Two-sided bounds on the π ionization energies of trans-stilbene

trans-Stilbene, C₁₄H₁₂, has the SMILES C(=C/c1ccccc1)\c1ccccc1, whose order numbers its heavy atoms. It is held planar, with these (y, z) in Å and their images under (y, z) → (−y, −z): C1 (−0.45, −0.50), C3 (0.19, 1.94), C4 (1.28, 2.83), C5 (1.09, 4.21), C6 (−0.20, 4.74), C7 (−1.30, 3.87), C8 (−1.11, 2.50). Hydrogens lie on the outer bisectors, with C–H = 1.09 Å. Ĥ is the Coulomb Hamiltonian of 8 of its 14 valence π electrons (88 electrons in all are frozen) in 8 orbitals: π₄² π₅² π₆² π₇² of Hartree–Fock (RHF) in 6-31G, and the lowest 4 of the 7 virtual π combinations closest to the STO-3G space. Its rounded integrals define a finite-basis problem, not the continuum one. Energies are in eV, with totals counted from E(RHF) = −536.949 Eh. The Fock levels are π₄ −9.48, π₅ −9.21 (14% each on C10 and C8), π₆ −9.20 (13% each on C10 and C8), π₇ −7.39 (16% each on C1 and C2), π₈ 4.11 (16% each on C1 and C2), π₉ 6.44 (13% each on C11 and C7), π₁₀ 6.45 and π₁₁ 6.68 (17% each on C3 and C9). Percentages are uncertified weights of orbitals on atoms and, below, of vectors in excitations i → a of the RHF determinant (only the largest are listed).

ψ is the lowest of 900 ¹Ag states (in C₂h). Bound the vertical ionization energies I₁ ≤ I₂ ≤ …, counted within each symmetry, to ²Au and ²Bg states of C₁₄H₁₂⁺ in the same orbitals, with trial spaces of up to n + 1 holes and n particles (1h, 2h1p, …) and sharp floors under higher levels. Bounds are rounded outwards. Widths are taken from the printed bounds; other table entries, intermediate steps and diagnostics use unrounded values.

As exceptions, the intervals for I + ε and comparisons between bounds come from the printed numbers. In the tables, the Ritz value θ₁ is an upper bound, and so is rounded up.

A converged Temple bound fixes ψ's energy at −1.6293. Counted from there, Ritz values θ_j are upper bounds on I_j. Let W be the Gram matrix of their residuals, with W₁₁ = σ₁². Let β_m be level m + 1, rounded down after an untimed diagonalization and proved by a Cholesky factorization, so that I_(m+1) ≥ β_m. If θ_m < β_m, the eigenvalues of the m×m matrix θ_j δ_jk − W_jk/√((β_m − θ_j)(β_m − θ_k)) are lower bounds on I₁ to I_m (Lehmann; Temple for m = 1).

²Au has 1176 states, beginning with 91% π₇ hole, 91% π₆ hole, 22% π₆ π₇ → π₁₀ and 54% π₅ π₇ → π₈, and β₁ = 9.39, β₂ = 14.61 and β₃ = 14.67. The bare π₇ hole has θ = 7.394 + 1.629, and 12% of its variance is from 2h1p terms; its largest part is 17% π₅ π₆ π₇ → π₉ π₁₀. At 3h2p, θ₁ = 7.567, θ₂ = 9.469, W₁₁ = 2.673, W₂₂ = 2.281 and |W₁₂| = 0.01047. Temple gives I₁ ≥ 7.567 − 2.673/(9.39 − 7.567) ≈ 6.10. For m = 2 the diagonal is 7.567 − 2.673/7.043 = 7.19 and 9.469 − 2.281/5.141 = 9.03, and the coupling 0.01047/√(7.043×5.141) = 0.00174, so I₁ ≥ 7.18 and I₂ ≥ 9.02.
space | size | ms | θ₁ | σ₁ | I₁ ≥ (m = 1) | I₁ ≥ (m = 2) | I₁ ≥ (m = 3) | I₂ without β₁
1h | 2 | 2 | 9.03 | 5.37 | −69.57 | 3.86 | – | [4.17, 10.84]
2h1p | 34 | 3 | 8.70 | 4.92 | −26.23 | 4.60 | – | [5.01, 10.56]
3h2p | 206 | 6 | 7.57 | 1.63 | 6.10 | 7.18 | – | [9.02, 9.47]
4h3p | 588 | 27 | 7.54 | 1.31 | 6.61 | 7.29 | −37.65 | [9.14, 9.45]
5h4p | 970 | 110 | 7.4899 | 0.245 | 7.4581 | 7.4813 | −2.1043 | [9.3916, 9.3993]
6h5p | 1142 | 160 | 7.4892 | 0.165 | 7.4748 | 7.4853 | 7.4853 | [9.3943, 9.3990]
At 1h, m = 2 is 15 times as tight as Temple. At 5h4p, m = 3 is 300 times looser than Temple.

²Bg has 1176 states, beginning with 91% π₅ hole, 90% π₄ hole, 71% π₇² → π₈ and 67% π₆ π₇ → π₈, and β₁ = 9.69, β₂ = 13.08 and β₃ = 14.66. The bare π₅ hole has θ = 9.210 + 1.629, and 7.8% of its variance is from 2h1p terms; its largest part is 9.9% π₅² π₆ → π₉ π₁₀. At 4h3p, Temple gives I₁ ≥ 9.447 − 1.247²/(9.69 − 9.447) ≈ 3.04.
space | size | ms | θ₁ | σ₁ | I₁ ≥ (m = 1) | I₁ ≥ (m = 2) | I₁ ≥ (m = 3) | I₂ without β₁
1h | 2 | 3 | 10.84 | 5.01 | – | −1.69 | – | [−0.39, 11.11]
2h1p | 34 | 3 | 10.56 | 4.74 | – | −0.32 | −37.67 | [4.51, 10.96]
3h2p | 206 | 5 | 9.48 | 1.51 | −1.13 | 8.84 | −13.65 | [9.03, 9.78]
4h3p | 588 | 25 | 9.45 | 1.25 | 3.04 | 9.01 | 9.14 | [9.36, 9.75]
5h4p | 970 | 97 | 9.4047 | 0.199 | 9.2652 | 9.3937 | 9.3970 | [9.680, 9.696]
6h5p | 1142 | 150 | 9.4044 | 0.157 | 9.3179 | 9.3975 | 9.3996 | [9.6877, 9.6943]
At 4h3p, m = 3 is 21 times as tight as Temple.

The best bounds, including those from β, compare with Koopmans' theorem (ε is the Fock level, as rounded) as follows, for the distinct tabulated levels enclosed to within 2 eV:
state | largest part | I | width/I | Koopmans' −ε | I + ε
1 ²Au | 91% π₇ hole | [7.4853, 7.4892] | 0.052% | 7.39 | [0.0953, 0.0992]
2 ²Au | 91% π₆ hole | [9.3943, 9.3990] | 0.050% | 9.20 | [0.1943, 0.1990]
1 ²Bg | 91% π₅ hole | [9.3996, 9.4044] | 0.051% | 9.21 | [0.1896, 0.1944]
2 ²Bg | 90% π₄ hole | [9.69, 9.6943] | 0.044% | 9.48 | [0.2100, 0.2143]